SU(3) electrons at fillings 1/5, 3/5 and 4/3 of the lowest Landau level, with Rytova–Keldysh screening

Electrons with three degenerate flavours on the infinite plane are confined to the lowest Landau level, with ν particles per flux quantum. Lengths are in magnetic lengths ℓ, and energies in e²/ℓ. The sheet is polarizable, with screening length 0.5. The pair potential is v(r) = ∫₀^∞ exp(−z) dz/√(r² + 0.25z²), with transform v̂(k) = 2π/(k(1 + 0.5k)). We bound ε, the least interaction energy per particle less the uniform mean field, over all flavour states, in this projected model.

Bounds are rounded outwards: lower ones and their terms down, and upper ones (the trial states' energies) up. Gaps and percentages come from the printed numbers.

The guiding centres Rⱼ have a structure factor s = ⟨|Σⱼ exp(ik·Rⱼ)|²⟩/N ≥ 0, averaged over angles and without the mean density's peak. Write x = k² and [f] = ∫s f exp(−x/2) dx. A particle has on average aₘ = 2ν − 2(−1)ᵐ + [Lₘ] ≥ 0 partners of relative angular momentum m, with Laguerre's Lₘ(x). Swapping a pair's flavours gives −(−1)ᵐ, so the SU(3) generators' structure factor, also nonnegative, has moments [Lₘ]′ = 16/3 − (4/3)aₘ for even m and −16/3 + (2/3)aₘ for odd m. With U = v̂/(4π), ε = ε₀ + [U]/2, where ε₀ = −½∫U exp(−x/2) dx = −0.46687, rounded down. Since s ≥ 0, any W ≤ U has [W] ≤ [U], and any Y ≥ 0 has [Y] ≥ 0. A certificate is a W whose moment the constraints bound from below. Interval arithmetic proves each inequality for all x > 0.

ν = 1/5.
W = (977/3000)L₀ + 0.09L₁ + 0.028L₂ + 0.009L₃ = 679/1500 − 0.173x + 0.055x²/2 − 0.009x³/6 ≤ U
Y = 0.001L₀ ≥ 0

x | 0.5 | 1 | 1.8 | 4 | 7.6 | 10 | 15
U | 0.5224 | 0.3333 | 0.2231 | 0.1250 | 0.0763 | 0.0613 | 0.0440
W | 0.3729 | 0.3057 | 0.2216 | 0.1047 | 0.0678 | −0.0273 | −1.017
Y | 0.0010 | 0.0010 | 0.0010 | 0.0010 | 0.0010 | 0.0010 | 0.0010

So [W] − [Y]′ = 0.504 − (679/750)ν + 0.327a₀ + 0.09a₁ + 0.028a₂ + 0.009a₃, and ε ≥ −0.46687 + 0.16146 = −0.30541.

ν = 3/5.
W = 0.1702L₀ + 0.0162L₁ = 0.1864 − 0.0162x ≤ U

x | 0.5 | 1 | 2 | 5 | 7 | 10 | 15
U | 0.5224 | 0.3333 | 0.2071 | 0.1056 | 0.0814 | 0.0613 | 0.0440
W | 0.1783 | 0.1702 | 0.1540 | 0.1054 | 0.0730 | 0.0244 | −0.0566

So [W] = 0.308 − 0.3728ν + 0.1702a₀ + 0.0162a₁, and ε ≥ −0.4669 + 0.0421 = −0.4248.

ν = 4/3. No short certificate was found that gains much.

Upper bounds come from Hartree–Fock states with full flavours and one partly filled. Uniform occupation f of a flavour gives its particles fε₀.

State | ν = 1/5 | ν = 3/5 | ν = 4/3
uniform occupation | −0.0933 | −0.280 | −0.3890
stripes | −0.2449 (period 5.1) | −0.368 (period 4.2) | −0.4248 (period 4.4)
triangular Wigner crystal | −0.2793 | −0.380 (of holes) | −0.4310
triangular crystal of 2-particle bubbles | −0.2118 | −0.368 (of holes) | −0.4234

Optimized lower bounds follow, first from the pair constraints up to a given m, and last with one group of them left out.

Constraints | ν = 1/5 | ν = 3/5 | ν = 4/3 | Time
s ≥ 0 alone | −0.4669 | −0.467 | −0.4669 | –
m ≤ 1 | −0.3256 | −0.425 | −0.4669 | 0.05 s
m ≤ 3 | −0.3010 | −0.425 | −0.4669 | 0.06 s
m ≤ 5 | −0.2949 | −0.425 | −0.4669 | 0.08 s
m ≤ 7 | −0.2938 | −0.425 | −0.4669 | 0.1 s
m ≤ 11 | −0.2938 | −0.425 | −0.4669 | 0.1 s
m ≤ 15 | −0.2937 | −0.425 | −0.4669 | 0.2 s
m ≤ 19 | −0.2936 | −0.425 | −0.4669 | 0.2 s
m ≤ 18 without aₘ ≥ 0 | −0.4669 | −0.467 | −0.4669 | –
m ≤ 19 without the flavour channel | −0.2936 | −0.425 | −0.4669 | –

With gaps relative to the best trial energy:
At ν = 1/5, −0.2936 ≤ ε ≤ −0.2793 (5.1%); at maximal polarization, the pair constraints of the one partly filled flavour give ε ≥ −0.2935.
At ν = 3/5, −0.4248 ≤ ε ≤ −0.380 (12%); at maximal polarization, the pair constraints of the one partly filled flavour give ε ≥ −0.406.
At ν = 4/3, −0.4669 ≤ ε ≤ −0.4310 (8.3%); at maximal polarization, the pair constraints of the one partly filled flavour give ε ≥ −0.4387.

The first amplitudes at the relaxations' optima are uncertified, and 0 means under 0.0005. They're left out for ν = 4/3.

m | 0 | 1 | 2 | 3 | 4 | 5 | 6 | 7
pseudopotential Vₘ | 0.709 | 0.419 | 0.322 | 0.271 | 0.239 | 0.215 | 0.198 | 0.184
ν = 1/5: aₘ with pair constraints | 0 | 0 | 0 | 0 | 0 | 0 | 0 | 0
in the best trial state | 0 | 0.01 | 0 | 0.17 | 0 | 0.71 | 0 | 1.38
ν = 3/5: aₘ with pair constraints | 0 | 0 | 2.41 | 3.68 | 0 | 0 | 0 | 0
in the best trial state | 0 | 1.72 | 0 | 2.67 | 0 | 2.74 | 0 | 2.19